From DQG towards DQG+T1+T2, one inequality at a time: singlet RhF, (6e, 5o)

The bond length is set to 1.89 Å. H is the Coulomb Hamiltonian of 6 electrons in the 5 natural orbitals of a ¹A₁ CASSCF/def2-SVP (core potential on Rh) solution, with 10 inner orbitals (4 a₁, 3 b₁, 3 b₂) kept full. This finite model is defined by its integrals in double precision, and its lower bounds say nothing about the continuum.

Orbitals (C2v labels; main atomic weights; outer means beyond the valence shells):
1 (a₁): σ; F 2p 81%, Rh 4d 11%
2 (a₁), 3 (a₂): Rh 4dδ
4 (a₁): σ on Rh; Rh 4d 76%, Rh 5s 15%
5 (a₁): partly outer σ

The determinant Φ with occupations |22200⟩ lies at −209.0197 hartree. E is H's lowest singlet eigenvalue, in millihartree (mEh) from there, and −E will be called the correlation energy. Starting from the DQG lower bound, how much does each short violated inequality of type T1 or T2 buy?

Energy bounds are rounded outwards (lower ones down, upper ones up). The gaps and percentages that follow come from the printed numbers.

⟨H⟩ is linear in the one- and two-electron density matrices (the moments), so its minimum under conditions that every state obeys is a lower bound, here certified in interval arithmetic. The minimizing moments are called the optimum. With annihilators a, occupations n = a†a and their total N, ⟨B†B⟩ ≥ 0 for any linear combination B of monomials aa (D), a†a† (Q) or a†a (G). For aaa (T1) or a†aa (T2), the three-electron terms cancel in ⟨B†B + BB†⟩ ≥ 0. The moments are spin-invariant, and obey the sum rules ⟨X(N − 6)⟩ = ⟨XS_z⟩ = 0 for X = 1 or a†a.

Full CI (30 ¹A₁ functions) gives a state Ψ with the leading weights |22200⟩ 0.852, |22020⟩ 0.069, |20220⟩ 0.069, |02202⟩ 0.0063, |02211⟩ 0.0025, |02022⟩ 0.00056 and occupations 1.979, 1.861, 1.861, 0.281, 0.018. Ψ proves E ≤ −41.5894 and is numerically exact, so a lower bound's gap to that is its own slack. DQG gives E ≥ −41.7373, a gap of 0.36% of the correlation energy, and DQG+T1+T2 gives E ≥ −41.5900 (0.0014%, in 0.3 s). Each step below finds a few monomials that expose a violation in the last optimum, imposes the condition on all their combinations (a small block of its matrix), and minimizes again. Progress is given as a share of the way from DQG to DQG+T1+T2. Moments are uncertified, and those of the DQG optimum include the occupations 1.979, 1.860, 1.860, 0.282, 0.018.

Step 1. The optimum violates T2 on orbitals 1 [σ], 4 [σ on Rh] and 5 [partly outer σ]. Take B₁ = a†₁↓a₅↑a₄↑ and B₂ = a†₄↓a₅↑a₁↑ (braces are anticommutators).
rounded mean of | Ψ | DQG
{B₁†, B₁} = (1−n₁↓)n₄↑n₅↑ + n₁↓(1−n₄↑)(1−n₅↑) = n₁↓ − n₁↓n₄↑ − n₁↓n₅↑ + n₄↑n₅↑ | 0.8529 | 0.8547
{B₂†, B₂} = n₁↑(1−n₄↓)n₅↑ + (1−n₁↑)n₄↓(1−n₅↑) | 0.0005 | 0.0002
{B₁†, B₂} = −[n₅↑ + (1−n₅↑)]a†₄↑a†₄↓a₁↓a₁↑ = −a†₄↑a†₄↓a₁↓a₁↑ | 0.0198 | 0.0226
In the last column the cross term's size exceeds the Cauchy–Schwarz limit √(0.8547×0.0002) = 0.0131. For B = B₁ − 26B₂, ⟨B†B + BB†⟩ = 0.8547 + 676×0.0002 − 52×0.0226 = −0.1853, against 0.1613 in Ψ. Then E ≥ −41.7199, up by 0.0174, and 12% of the way.

Step 2. The optimum violates T2 on orbitals 4 [σ on Rh] and 5 [partly outer σ]. Take B₁ = a†₅↓a₅↑a₄↑ and B₂ = a†₄↓a₅↑a₄↑.
rounded mean of | Ψ | after step 1
{B₁†, B₁} = n₄↑n₅↑(1−n₅↓) + (1−n₄↑)(1−n₅↑)n₅↓ = n₅↓ + n₄↑n₅↑ − n₄↑n₅↓ − n₅↑n₅↓ | 0.0000 | 0.0003
{B₂†, B₂} = n₄↑(1−n₄↓)n₅↑ + (1−n₄↑)n₄↓(1−n₅↑) | 0.0000 | −0.0001
{B₁†, B₂} = −[n₄↑n₅↑ − (1−n₄↑)(1−n₅↑)]a†₄↓a₅↓ = (1 − n₄↑ − n₅↑)a†₄↓a₅↓ | 0.0000 | 0.0006
The last column's −0.0001 for B₂ is already impossible, and the cross term makes it worse. For B = B₁ − B₂, ⟨B†B + BB†⟩ = 0.0003 − 0.0001 − 2×0.0006 = −0.0010, against 0.0000 in Ψ. Then E ≥ −41.6929, up by 0.0270, and 30% of the way.

Step 3. The optimum violates T2 on orbitals 1 [σ], 4 [σ on Rh] and 5 [partly outer σ]. Take B₁ = a†₁↓a₅↑a₄↑, B₂ = a†₄↓a₅↑a₁↑ and B₃ = a†₁↓a₄↑a₁↑.
rounded mean of | Ψ | after step 2
{B₁†, B₁} = (1−n₁↓)n₄↑n₅↑ + n₁↓(1−n₄↑)(1−n₅↑) = n₁↓ − n₁↓n₄↑ − n₁↓n₅↑ + n₄↑n₅↑ | 0.85294 | 0.85343
{B₂†, B₂} = n₁↑(1−n₄↓)n₅↑ + (1−n₁↑)n₄↓(1−n₅↑) | 0.00046 | 0.00052
{B₃†, B₃} = n₁↑(1−n₁↓)n₄↑ + (1−n₁↑)n₁↓(1−n₄↑) | 0.00004 | 0.00007
{B₁†, B₂} = −[n₅↑ + (1−n₅↑)]a†₄↑a†₄↓a₁↓a₁↑ = −a†₄↑a†₄↓a₁↓a₁↑ | 0.01977 | 0.02111
{B₁†, B₃} = −[(1−n₁↓)n₄↑ − n₁↓(1−n₄↑)]a†₅↑a₁↑ = (n₁↓ − n₄↑)a†₅↑a₁↑ | −0.00181 | −0.00341
{B₂†, B₃} = [n₁↑ + (1−n₁↑)]a†₁↓a†₅↑a₄↓a₄↑ = a†₁↓a†₅↑a₄↓a₄↑ | −0.00005 | 0.00024
For B = B₁ − 23B₂ + 21B₃, the last column gives ⟨B†B + BB†⟩ = 0.85343 + 529×0.00052 + 441×0.00007 − 46×0.02111 − 42×0.00341 − 966×0.00024 = −0.18674, against 0.17678 in Ψ. Then E ≥ −41.6869, up by 0.0060, and 34% of the way.

Step 4. The optimum violates T2 on orbitals 1 [σ], 4 [σ on Rh] and 5 [partly outer σ]. Take B₁ = a†₁↓a₅↑a₄↑, B₂ = a†₄↓a₄↑a₁↑ and B₃ = a†₁↓a₄↑a₁↑.
rounded mean of | Ψ | after step 3
{B₁†, B₁} = (1−n₁↓)n₄↑n₅↑ + n₁↓(1−n₄↑)(1−n₅↑) = n₁↓ − n₁↓n₄↑ − n₁↓n₅↑ + n₄↑n₅↑ | 0.85294 | 0.85370
{B₂†, B₂} = n₁↑n₄↑(1−n₄↓) + (1−n₁↑)(1−n₄↑)n₄↓ | 0.00132 | 0.00121
{B₃†, B₃} = n₁↑(1−n₁↓)n₄↑ + (1−n₁↑)n₁↓(1−n₄↑) | 0.00004 | 0.00004
{B₁†, B₂} = −[n₄↑ + (1−n₄↑)]a†₄↓a†₅↑a₁↓a₁↑ = −a†₄↓a†₅↑a₁↓a₁↑ | 0.03263 | 0.03144
{B₁†, B₃} = −[(1−n₁↓)n₄↑ − n₁↓(1−n₄↑)]a†₅↑a₁↑ = (n₁↓ − n₄↑)a†₅↑a₁↑ | −0.00181 | −0.00317
{B₂†, B₃} = −[n₁↑n₄↑ − (1−n₁↑)(1−n₄↑)]a†₁↓a₄↓ = (1 − n₁↑ − n₄↑)a†₁↓a₄↓ | −0.00002 | 0.00016
For B = B₁ − 18B₂ + 19B₃, the last column gives ⟨B†B + BB†⟩ = 0.85370 + 324×0.00121 + 361×0.00004 − 36×0.03144 − 38×0.00317 − 684×0.00016 = −0.10156, against 0.06528 in Ψ. Then E ≥ −41.6847, up by 0.0022, and 36% of the way.

Step 5. The optimum violates T2 on orbitals 1 [σ], 4 [σ on Rh] and 5 [partly outer σ]. Take B₁ = a†₁↓a₅↑a₄↑, B₂ = a†₄↓a₅↑a₁↑ and B₃ = a†₁↓a₅↑a₁↑.
rounded mean of | Ψ | after step 4
{B₁†, B₁} = (1−n₁↓)n₄↑n₅↑ + n₁↓(1−n₄↑)(1−n₅↑) = n₁↓ − n₁↓n₄↑ − n₁↓n₅↑ + n₄↑n₅↑ | 0.85294 | 0.85352
{B₂†, B₂} = n₁↑(1−n₄↓)n₅↑ + (1−n₁↑)n₄↓(1−n₅↑) | 0.00046 | 0.00054
{B₃†, B₃} = n₁↑(1−n₁↓)n₅↑ + (1−n₁↑)n₁↓(1−n₅↑) | 0.00004 | 0.00002
{B₁†, B₂} = −[n₅↑ + (1−n₅↑)]a†₄↑a†₄↓a₁↓a₁↑ = −a†₄↑a†₄↓a₁↓a₁↑ | 0.01977 | 0.02136
{B₁†, B₃} = [(1−n₁↓)n₅↑ − n₁↓(1−n₅↑)]a†₄↑a₁↑ = −(n₁↓ − n₅↑)a†₄↑a₁↑ | −0.00059 | −0.00068
{B₂†, B₃} = −[n₁↑n₅↑ − (1−n₁↑)(1−n₅↑)]a†₁↓a₄↓ = (1 − n₁↑ − n₅↑)a†₁↓a₄↓ | 0.00000 | 0.00013
For B = B₁ − 28B₂ + 26B₃, the last column gives ⟨B†B + BB†⟩ = 0.85352 + 784×0.00054 + 676×0.00002 − 56×0.02136 − 52×0.00068 − 1456×0.00013 = −0.13040, against 0.10282 in Ψ. Then E ≥ −41.6779, up by 0.0068, and 40% of the way.

Step 6. The optimum violates T1 on orbitals 1 [σ], 4 [σ on Rh] and 5 [partly outer σ]. Take B₁ = a₅↑a₄↓a₄↑, B₂ = a₅↓a₅↑a₄↑ and B₃ = a₅↑a₁↓a₁↑.
rounded mean of | Ψ | after step 5
{B₁†, B₁} = n₄↑n₄↓n₅↑ + (1−n₄↑)(1−n₄↓)(1−n₅↑) = 1 − n₄↑ − n₄↓ − n₅↑ + n₄↑n₄↓ + n₄↑n₅↑ + n₄↓n₅↑ | 0.85298 | 0.85317
{B₂†, B₂} = n₄↑n₅↑n₅↓ + (1−n₄↑)(1−n₅↑)(1−n₅↓) | 0.85299 | 0.85312
{B₃†, B₃} = n₁↑n₁↓n₅↑ + (1−n₁↑)(1−n₁↓)(1−n₅↑) | 0.00178 | 0.00166
{B₁†, B₂} = −[n₄↑n₅↑ − (1−n₄↑)(1−n₅↑)]a†₄↓a₅↓ = (1 − n₄↑ − n₅↑)a†₄↓a₅↓ | 0.00004 | 0.00010
{B₁†, B₃} = [n₅↑ + (1−n₅↑)]a†₄↑a†₄↓a₁↓a₁↑ = a†₄↑a†₄↓a₁↓a₁↑ | −0.01977 | −0.02159
{B₂†, B₃} = −[n₅↑ + (1−n₅↑)]a†₄↑a†₅↓a₁↓a₁↑ = −a†₄↑a†₅↓a₁↓a₁↑ | −0.03263 | −0.03165
For B = 2B₁ + 3B₂ + 72B₃, the last column gives ⟨B†B + BB†⟩ = 4×0.85317 + 9×0.85312 + 5184×0.00166 + 12×0.00010 − 288×0.02159 − 432×0.03165 = −0.19332, against 0.52691 in Ψ. Then E ≥ −41.6746, up by 0.0033, and 43% of the way.

Step 7. The optimum violates T2 on orbitals 1 [σ], 4 [σ on Rh] and 5 [partly outer σ]. Take B₁ = a†₁↓a₅↑a₄↑, B₂ = a†₅↓a₅↑a₁↑ and B₃ = a†₁↓a₅↑a₁↑.
rounded mean of | Ψ | after step 6
{B₁†, B₁} = (1−n₁↓)n₄↑n₅↑ + n₁↓(1−n₄↑)(1−n₅↑) = n₁↓ − n₁↓n₄↑ − n₁↓n₅↑ + n₄↑n₅↑ | 0.852942 | 0.853060
{B₂†, B₂} = n₁↑n₅↑(1−n₅↓) + (1−n₁↑)(1−n₅↑)n₅↓ | 0.001318 | 0.001227
{B₃†, B₃} = n₁↑(1−n₁↓)n₅↑ + (1−n₁↑)n₁↓(1−n₅↑) | 0.000045 | 0.000035
{B₁†, B₂} = −[n₅↑ + (1−n₅↑)]a†₄↑a†₅↓a₁↓a₁↑ = −a†₄↑a†₅↓a₁↓a₁↑ | −0.032633 | −0.031768
{B₁†, B₃} = [(1−n₁↓)n₅↑ − n₁↓(1−n₅↑)]a†₄↑a₁↑ = −(n₁↓ − n₅↑)a†₄↑a₁↑ | −0.000587 | −0.000602
{B₂†, B₃} = −[n₁↑n₅↑ − (1−n₁↑)(1−n₅↑)]a†₁↓a₅↓ = (1 − n₁↑ − n₅↑)a†₁↓a₅↓ | 0.000078 | 0.000107
For B = B₁ + 24B₂ − 25B₃, the last column gives ⟨B†B + BB†⟩ = 0.853060 + 576×0.001227 + 625×0.000035 − 48×0.031768 + 50×0.000602 − 1200×0.000107 = −0.041477, against 0.009601 in Ψ. Then E ≥ −41.6692, up by 0.0054, and 46% of the way.

Step 8. The optimum violates T2 on orbitals 1 [σ], 4 [σ on Rh] and 5 [partly outer σ]. Take B₁ = a†₅↓a₄↑a₁↑, B₂ = a†₄↓a₄↑a₁↑ and B₃ = a†₁↓a₄↑a₁↑.
rounded mean of | Ψ | after step 7
{B₁†, B₁} = n₁↑n₄↑(1−n₅↓) + (1−n₁↑)(1−n₄↑)n₅↓ = n₅↓ + n₁↑n₄↑ − n₁↑n₅↓ − n₄↑n₅↓ | 0.143800 | 0.143785
{B₂†, B₂} = n₁↑n₄↑(1−n₄↓) + (1−n₁↑)(1−n₄↑)n₄↓ | 0.001318 | 0.001230
{B₃†, B₃} = n₁↑(1−n₁↓)n₄↑ + (1−n₁↑)n₁↓(1−n₄↑) | 0.000036 | 0.000042
{B₁†, B₂} = −[n₁↑n₄↑ − (1−n₁↑)(1−n₄↑)]a†₄↓a₅↓ = (1 − n₁↑ − n₄↑)a†₄↓a₅↓ | −0.006328 | −0.006320
{B₁†, B₃} = −[n₁↑n₄↑ − (1−n₁↑)(1−n₄↑)]a†₁↓a₅↓ = (1 − n₁↑ − n₄↑)a†₁↓a₅↓ | −0.001889 | −0.002694
{B₂†, B₃} = −[n₁↑n₄↑ − (1−n₁↑)(1−n₄↑)]a†₁↓a₄↓ = (1 − n₁↑ − n₄↑)a†₁↓a₄↓ | −0.000022 | −0.000072
For B = B₁ + 5B₂ + 26B₃, the last column gives ⟨B†B + BB†⟩ = 0.143785 + 25×0.001230 + 676×0.000042 − 10×0.006320 − 52×0.002694 − 260×0.000072 = −0.019081, against 0.033858 in Ψ. Then E ≥ −41.6665, up by 0.0027, and 48% of the way.

Some later steps, taken in the same way:
step | type | the block's lowest eigenvalue | E ≥ | of the way | gap over −E
10 | T2 | −0.000055 | −41.6368 | 68% | 0.11%
15 | T1 | −0.000033 | −41.6313 | 72% | 0.10%
20 | T2 | −0.000011 | −41.6254 | 76% | 0.087%
29 | T1 | −0.000008 | −41.6204 | 79% | 0.075%

At step 10, withdrawing the block of step 1, 2, 3, 4, 5, 6, 7 or 8 would cost under 0.0001, 0.0002, 0.0003, 0.0001, 0.0013, under 0.0001, 0.0080 or 0.0010 mEh. After step 29 the search finds nothing more to add. After step 29, the whole matrices still have an eigenvalue of −0.00003 in T1 and −0.00019 in T2.